Casimir inequalities for the spin-(1, ½, 1) Heisenberg isosceles triangular tube

Each cell n ∈ ℤ has spins aₙ, bₙ and cₙ of lengths 1, ½ and 1 (ħ = 1), and

H = Σₙ [4 (aₙ·aₙ₊₁ + bₙ·bₙ₊₁ + cₙ·cₙ₊₁) + 6 (aₙ·bₙ + bₙ·cₙ) + 3 aₙ·cₙ].

Bound the ground-state energy per cell, e, in exact rationals by adding angular momenta.

Bounds and percentage ranges are rounded outwards (lower ends down, upper ends up), but a fraction's decimal after ≈ is rounded to the nearest. The gap and percentages come from the printed bounds.

Averaged over n, let x = ⟨aₙ·aₙ₊₁ + cₙ·cₙ₊₁⟩/2, y = ⟨bₙ·bₙ₊₁⟩, z = ⟨aₙ·bₙ + bₙ·cₙ⟩/2 and u = ⟨aₙ·cₙ⟩, so that e = 8x + 4y + 12z + 3u. A block here is two groups of spins, with one coupling inside each and one between them. The pairs in a group of total length A add up to [A(A + 1) − Σs(s + 1)]/2, and groups of lengths A ≥ B have a scalar product in [−B(A + 1), AB]. A block's lowest level, averaged over its images under the lattice's symmetries, is a linear inequality on the means, and a linear program combines these.

Single bonds give x ≥ −2, y ≥ −3/4, z ≥ −1 and u ≥ −2, so e ≥ −16 − 3 − 12 − 6 = −37.

Blocks of three spins:
- a₂·(a₁ + a₃) ≥ −1×(2 + 1), so x ≥ −3/2 (the last optimum had −2).
- b₂·(b₁ + b₃) ≥ −½×(1 + 1), so y ≥ −1/2 (was −3/4).
- (a₁ + b₁ + c₁)² ≥ 3/4 (spin ½ or more) puts its three pairs' sum at or above (3/4 − 2×2 − 3/4)/2, so 2z + u ≥ −2 (was −4).
- With a₁ + c₁ of length 0, 1 or 2, 4 b₁·(a₁ + c₁) + a₁·c₁ is at least 0 − 2 = −2, −4 − 1 = −5 or −6 + 1 = −5, so 8z + u ≥ −5 (was −10).
Then e = 8x + 4y + 2(2z + u) + (8z + u) ≥ −12 − 2 − 4 − 5 = −23. An optimal point is x = −3/2, y = −1/2, z = −1/2, u = −1. Such blocks of four, five or six gain nothing in x, y, z and u alone.

Bring in the uncoupled p = ⟨aₙ·bₙ₊₁ + bₙ·aₙ₊₁ + bₙ·cₙ₊₁ + cₙ·bₙ₊₁⟩/4, which must cancel in the end:
- With a₂ + b₂ of length ½ or 3/2, 3 (a₂ + b₂)·(a₁ + c₂ + a₃) + 8 a₂·b₂ is at least −6 − 8 = −14 or −18 + 4 = −14, so 6x + 11z + 3u + 6p ≥ −14.
- With a₁ + c₁ + b₂ of length ½, 3/2 or 5/2, 5 b₁·(a₁ + c₁ + b₂) + a₁·c₁ + a₁·b₂ + c₁·b₂ is at least −15/4 − 2 = −23/4, −25/4 − 1/2 = −27/4 or −35/4 + 2 = −27/4, so 5y + 10z + u + 2p ≥ −27/4.
- With a₁ + c₁ of length 0, 1 or 2, −4 b₂·(a₁ + c₁) + a₁·c₁ is at least 0 − 2 = −2, −2 − 1 = −3 or −4 + 1 = −3, so u − 8p ≥ −3.
Then e = (80/19)x + (12/19)(6x + 11z + 3u + 6p) + (28/19)y + (48/95)(5y + 10z + u + 2p) + (3/5)(u − 8p) ≥ −120/19 − 168/19 − 14/19 − 324/95 − 9/5 = −401/19 ≈ −21.1053. An optimal point is x = −3/2, y = −1/2, z = −31/76, u = −14/19, p = 43/152.

Bring in the uncoupled q = ⟨aₙ·cₙ₊₁ + cₙ·aₙ₊₁⟩/2, r = ⟨aₙ·aₙ₊₂ + cₙ·cₙ₊₂⟩/2 and t = ⟨bₙ·bₙ₊₂⟩, which must cancel in the end:
- With a₁ + b₂ + c₂ + a₃ of length ½, 3/2, 5/2 or 7/2, 7 a₂·(a₁ + b₂ + c₂ + a₃) + 2 (a₁·b₂ + a₁·c₂ + a₁·a₃ + b₂·c₂ + b₂·a₃ + c₂·a₃) is at least −7 − 6 = −13, −35/2 − 3 = −41/2, −49/2 + 2 = −45/2 or −63/2 + 9 = −45/2, so 14x + 9z + 7u + 4p + 4q + 2r ≥ −45/2.
- With a₁ + c₂ + a₃ and a₂ + b₂ of lengths (0, ½), (0, 3/2), (1, ½), (1, 3/2), (2, ½), (2, 3/2), (3, ½) or (3, 3/2), 6 (a₂ + b₂)·(a₁ + c₂ + a₃) + a₁·c₂ + a₁·a₃ + c₂·a₃ + 16 a₂·b₂ is at least −19, 5, −24, −9, −25, −19, −25 or −25, so 12x + 22z + 6u + 12p + 2q + r ≥ −25.
- With a₁ + b₂ + a₃ of length ½, 3/2 or 5/2, 5 a₂·(a₁ + b₂ + a₃) + 2 (a₁·b₂ + a₁·a₃ + b₂·a₃) is at least −5 − 4 = −9, −25/2 − 1 = −27/2 or −35/2 + 4 = −27/2, so 10x + 5z + 4p + 2r ≥ −27/2.
- With b₁ + a₂ + c₂ + b₃ of length 0, 1, 2 or 3, 6 b₂·(b₁ + a₂ + c₂ + b₃) + b₁·a₂ + b₁·c₂ + b₁·b₃ + a₂·c₂ + a₂·b₃ + c₂·b₃ is at least 0 − 11/4 = −11/4, −6 − 7/4 = −31/4, −9 + 1/4 = −35/4 or −12 + 13/4 = −35/4, so 12y + 12z + u + 4p + t ≥ −35/4.
- With b₁ + c₁ of length ½ or 3/2, −3 a₂·(b₁ + c₁) + 2 b₁·c₁ is at least −3/2 − 2 = −7/2 or −9/2 + 1 = −7/2, so 2z − 3p − 3q ≥ −7/2.
- a₁·a₃ ≤ 1×1, so r ≤ 1.
- b₁·b₃ ≤ ½×½, so t ≤ 1/4.
Then e = (42/335)(14x + 9z + 7u + 4p + 4q + 2r) + (66/335)(12x + 22z + 6u + 12p + 2q + r) + (26/67)(10x + 5z + 4p + 2r) + (1/3)(12y + 12z + u + 4p + t) + (20/67)(2z − 3p − 3q) + (122/201)(u − 8p) − (82/67)r − (1/3)t ≥ −189/67 − 330/67 − 351/67 − 35/12 − 70/67 − 122/67 − 82/67 − 1/12 = −1345/67 ≈ −20.0746. An optimal point is x = −96/67, y = −22/67, z = −65/134, u = −33/67, p = 21/67, q = 71/134, r = 1, t = 1/4.

All two-group blocks of up to six among seven consecutive spins (ordered a₁, b₁, c₁, a₂, …), with 10 unknowns, give e ≥ −20.0480 from 9 inequalities, a separate certificate that is not printed. The uncoupled p, q, r and t were picked with hindsight, by trying subsets of the means in this program's certificate.

From above, take products of blocks in which two groups at full length are coupled to their least total spin. The projection theorem gives the moments, and a bond between blocks has their product. Periods of 1, 2 and 3 cells were searched.
- Single spins, repeated every two cells: point a₁, c₁, b₂ up and b₁, a₂, c₂ down. Then x = −1, y = −1/4, z = −1/2 and u = 1, so e ≤ −12.
- Pairs, repeated every two cells: couple c₁ with b₁ to total spin ½, pointing down, so that ⟨b₁·c₁⟩ = −1, ⟨cᶻ₁⟩ = −2/3 and ⟨bᶻ₁⟩ = 1/6; likewise c₂ with b₂, pointing up; point a₁ up and a₂ down. Then x = (−2×1 − 2×4/9)/4 = −13/18, y = −1/36, z = (2×1/6 − 2×1)/4 = −5/12 and u = −2/3, so e ≤ −116/9 ≈ −12.8889.
- Up to four spins, repeated every two cells: couple a₁ + b₂ (spin 3/2) with b₁ + a₂ (spin 3/2) to a singlet, so that, for example, ⟨a₁·a₂⟩ = −5/3, ⟨b₁·b₂⟩ = −5/12 and ⟨a₁·b₁⟩ = −5/6; point c₁ up and c₂ down. Then x = (−5/3 + 0 − 2×1)/4 = −11/12, y = (−5/12 + 0)/2 = −5/24, z = (−2×5/6 + 2×0)/4 = −5/12 and u = 0, so e ≤ −79/6 ≈ −13.1667.

Numerically, weighted clusters of 9 spins certify e ≥ −18.830 (0.4 s for the best cluster tried), and a matrix-product state of bond dimension 32 certifies e ≤ −17.615 (2 s). The gap between the rational bounds −20.0480 (from all two-group blocks) and −79/6 is 6.88, about 39% of |e| ≈ 17.615. By the numerical bounds, the rational lower bound's own error is 17 to 36% of that gap.

The matrix-product state has x = −1.2697, y = −0.3036, z = −0.4378, u = −0.3300, p = 0.2662, q = 0.2458, r = 0.7457 and t = 0.1632 (uncertified). Its excess over −1345/67, which includes its own error, is the sum of each inequality's slack times its multiplier:

inequality | slack | multiplier | product
14x + 9z + 7u + 4p + 4q + 2r ≥ −45/2 | 2.0134 | 42/335 | 0.2524
12x + 22z + 6u + 12p + 2q + r ≥ −25 | 2.5837 | 66/335 | 0.5090
10x + 5z + 4p + 2r ≥ −27/2 | 1.1702 | 26/67 | 0.4541
12y + 12z + u + 4p + t ≥ −35/4 | 0.7512 | 1/3 | 0.2504
2z − 3p − 3q ≥ −7/2 | 1.0884 | 20/67 | 0.3249
u − 8p ≥ −3 | 0.5404 | 122/201 | 0.3280
r ≤ 1 | 0.2543 | 82/67 | 0.3112
t ≤ 1/4 | 0.0868 | 1/3 | 0.0289

These products, from the rounded means, add up to 2.4589.

With coupling J on the u bonds, e = 8x + 4y + 12z + Ju. Keep to coupled pairs. Other blocks then matter too:
- b₂·(b₁ + a₂ + c₂ + b₃) ≥ −½×(3 + 1), so y + z ≥ −1.
- b₁·(a₁ + c₁ + b₂) ≥ −½×(5/2 + 1), so y + 2z ≥ −7/4.
- a₂·(a₁ + b₂ + a₃) ≥ −1×(5/2 + 1), so 2x + z ≥ −7/2.
- a₂·(a₁ + c₂ + a₃) ≥ −1×(3 + 1), so 2x + u ≥ −4.

J | optimal x, y, z, u | e ≥
0 to 1/2 | −11/8, −1/4, −3/4, 1 | −21 + J
1/2 to 10 | −3/2, −1/2, −1/2, −1 | −20 − J
10 to 24 | −1, −1/2, 0, −2 | −10 − 2J